Blume–Emery–Griffiths model on the bcc lattice, with J₁, J₂, K₁ and D

The infinite bcc lattice consists of the integer points (x, y, z) with all three coordinates even or all odd, with metric R² = x² + y² + z². Each site has a spin S = 0 or ±1, and H = Σ J SᵢSⱼ + Σ K Sᵢ²Sⱼ² + Σ D Sᵢ², counting each pair once, with couplings labelled by symmetry class.

class | R² | example | pairs per site
1 | 3 | (0,0,0) to (1,1,1) | 4
2 | 4 | (0,0,0) to (2,0,0) | 3

Bound the ground-state energy per site, E₀, for (J₁, J₂, K₁, D) = (−4, 3, −1, 5), (5, 3, 3, 1), (8, −5, 9, 13), (−3, 1, 1, −2), (4, 1, 2, 7) and (2, −1, 1, 1).

With spatial averages Q = ⟨S²⟩, C = ⟨SᵢSⱼ⟩ and X = ⟨Sᵢ²Sⱼ²⟩, the energy per site is E = 4J₁C₁ + 3J₂C₂ + 4K₁X₁ + DQ. An inequality that holds in every state of a small cluster can be averaged over all the cluster's symmetry images. That makes it a linear constraint on these moments in any configuration, periodic or not. Below, a, b, c, … are the values on a cluster's sites, in order, and brackets give the classes of their pairs. Each step adds a constraint that the last optimum violates, and minimizes E again. The steps were picked from a wider search, with the final certificate known.

For (−4, 3, −1, 5), E = 5Q − 16C₁ + 9C₂ − 4X₁. Term by term, E ≥ −29 at the moments (Q, C₁, C₂, X₁) = (0, 1, −1, 1).
On the pair a (0,0,0), b (1,1,1) [in class 1], the integer N = b−a has ⟨N⟩ = 0 and ⟨N²⟩ = 2Q − 2C₁, so N(N−1) ≥ 0 gives L₁ = Q − C₁ ≥ 0. It was −1 at the last optimum; now linear programming gives E ≥ −24 at (1, 1, −1, 1).
On the triangle a (0,0,0), b (2,0,0), c (1,1,1) [ac, bc in class 1; ab in 2], (2c−a−b)(2c−a−b−1) ≥ 0 gives L₂ = 3Q − 4C₁ + C₂ ≥ 0. It was −2; now E ≥ −16 at (1, 1/2, −1, 1).
On the sites of L₂, a² + b² + 2c² + 2ab − 2ac − 2bc − a²c² − b²c² ≥ 0 in all 3³ states, so L₃ = 2Q − 2C₁ + C₂ − X₁ ≥ 0. It was −1; now E ≥ −12 at (1, 1/2, −1, 0).
On the sites of L₁, −a² − b² + a²b² ≥ −1 in all 3² states, so L₄ = 1 − 2Q + X₁ ≥ 0. It was −1; now E ≥ −8 at (1, 0, −1, 1).
The certificate is E + 8 = 8L₃ + 4L₄ + 3(1 − Q) + (1 + C₂), in which no term is negative. From above, a search of periodic cells suggests S = −1 where x + y + z ≡ 0, 1 mod 4; otherwise S = +1 (4-site cell). Per cell SᵢSⱼ sums to 0 over 16 and −12 over 12 pairs, which matches the optimum, so E₀ = −8.
Relative to the ordering energy (a uniformly random configuration’s energy minus this one’s), 14/9 + 8 = 86/9, the gap went 220%, 167%, 84%, 42%, 0, and dropping one constraint reopens it to 84% (L₃) or 42% (L₄). For general couplings the multipliers are −2J₁ on L₃, 4K₁ − 2J₁ on L₄, −8K₁ − D on (1 − Q) and 2J₁ + 3J₂ on (1 + C₂). Varying K₁ alone, the proof holds for −2 ≤ K₁ ≤ −5/8.

For (5, 3, 3, 1), E = Q + 20C₁ + 9C₂ + 12X₁. With L₁ to L₄, E ≥ −29 at (0, −1, −1, 0).
On the sites of L₁, ab + a²b² ≥ 0 in all 3² states, so L₅ = C₁ + X₁ ≥ 0. It was −1; now E ≥ −17 at (0, −1, −1, 1).
On the sites of L₁, a² + b² − 2a²b² ≥ 0 in all 3² states, so L₆ = Q − X₁ ≥ 0. It was −1; now E ≥ −16 at (1, −1, −1, 1).
On the sites of L₂, a² + b² + 2ab + ac + bc ≥ 0 in all 3³ states, so L₇ = Q + C₁ + C₂ ≥ 0. It was −1; now E ≥ −7 at (1, −1, 0, 1).
On the sites of L₂, a² + b² + 2c² + 2ab + 2ac + 2bc − a²c² − b²c² ≥ 0 in all 3³ states, so L₈ = 2Q + 2C₁ + C₂ − X₁ ≥ 0. It was −1; now E ≥ −5 at (2/3, −1/3, −1/3, 1/3).
On the tetrahedron a (0,0,0), b (2,0,0), c (1,−1,1), d (1,1,1), add these lines, whose means follow the arrows:
  a² + b² + c² + d² → 4Q
  2(ac + ad + bc + bd) → 8C₁
  2(ab + cd) → 4C₂
Over 3⁴ states the least sum is 0, so L₉ = Q + 2C₁ + C₂ ≥ 0. It was −1/3; now E ≥ −4 at (1/2, 0, −1/2, 0).
The certificate is E + 4 = 4L₄ + 2L₅ + 9L₉ + 6X₁. Take S = −1 where x + y + z ≡ 0 mod 4; S = +1 for 2; otherwise S = 0 (4-site cell). Per cell SᵢSⱼ sums to 0 over 16 and −6 over 12 pairs, which matches the optimum, so E₀ = −4.
Relative to the ordering energy, 6 + 4 = 10, the gap went 250%, 130%, 120%, 30%, 10%, 0, and dropping one constraint reopens it to 40% (L₄), 15% (L₅) or 10% (L₉). As C₁ = L₅ − X₁, any configuration within ε of E₀ has −(1/6)ε ≤ C₁ ≤ (1/2)ε.

For (8, −5, 9, 13), E = 13Q + 32C₁ − 15C₂ + 36X₁. With L₁ to L₉, E ≥ −15 at (0, 0, 1, 0).
On (0,0,0), (2,0,0) [in class 2], (a−b)(a−b−1) ≥ 0 gives L₁₀ = Q − C₂ ≥ 0. It was −1; now E ≥ −1 at (1/2, 0, 1/2, 0).
The certificate is E + 1 = L₄ + 32L₅ + 15L₁₀ + 3X₁. Take S = +1 where x ≡ 0 mod 2; otherwise S = 0 (2-site cell). Per cell SᵢSⱼ sums to 0 over 8 and 3 over 6 pairs, which matches the optimum, so E₀ = −1.
Relative to the ordering energy, 74/3 + 1 = 77/3, the gap went 55%, 0, and dropping one constraint reopens it to 3.9% (L₄), 62% (L₅) or 55% (L₁₀). The simpler choice of S = 0 everywhere has moments (0, 0, 0, 0), so the certificate's nonzero term is L₄ = 1, and it lies 1 above the lower bound.

For (−3, 1, 1, −2), E = −2Q − 12C₁ + 3C₂ + 4X₁. With L₁ to L₁₀, E ≥ −7 at (1, 1, 1, 1).
The certificate is E + 7 = 3L₂ + (11/2)L₄ + (3/2)(1 − X₁). Take S = −1 everywhere. Per cell SᵢSⱼ sums to 4 over 4 and 3 over 3 pairs, which matches the optimum, so E₀ = −7.
Relative to the ordering energy, 4/9 + 7 = 67/9, dropping one constraint reopens the gap to 54% (L₄). Dropping just L₂ costs nothing. For general couplings the multipliers are 3J₂ on L₂, (9J₂ − D)/2 on L₄, −4J₁ − 12J₂ on (1 − C₁) and (9J₂ − 8K₁ − D)/2 on (1 − X₁). Varying J₂ alone, the proof holds for 2/3 ≤ J₂ ≤ 1.

For (4, 1, 2, 7), E = 7Q + 16C₁ + 3C₂ + 8X₁. With L₁ to L₁₀, E ≥ 0 at (0, 0, 0, 0).
The certificate is E = 6L₅ + 5L₉ + 2L₁₀ + 2X₁. Take S = 0 everywhere. Per cell SᵢSⱼ sums to 0 over 4 and 0 over 3 pairs, which matches the optimum, so E₀ = 0.
Relative to the ordering energy, 74/9, dropping one constraint reopens the gap to 36% (L₅). Dropping just L₉ or L₁₀ costs nothing. As C₁ = L₅ − X₁, any configuration within ε of E₀ has −(1/2)ε ≤ C₁ ≤ (1/6)ε.

For (2, −1, 1, 1), E = Q + 8C₁ − 3C₂ + 4X₁. With L₁ to L₁₀, E ≥ −6 at (1, −1, 1, 1).
The certificate is E + 6 = 5L₅ + L₆ + 3(1 + C₁) + 3(1 − C₂). Take S = −1 where x ≡ 0 mod 2; otherwise S = +1 (2-site cell). Per cell SᵢSⱼ sums to −8 over 8 and 6 over 6 pairs, which matches the optimum, so E₀ = −6.
The simpler choice of S = 0 everywhere has moments (0, 0, 0, 0), so the certificate's nonzero terms are 1 + C₁ = 1 and 1 − C₂ = 1, and it lies 3·1 + 3·1 = 6 above the lower bound.

The searches whose results were kept took 0.6 s.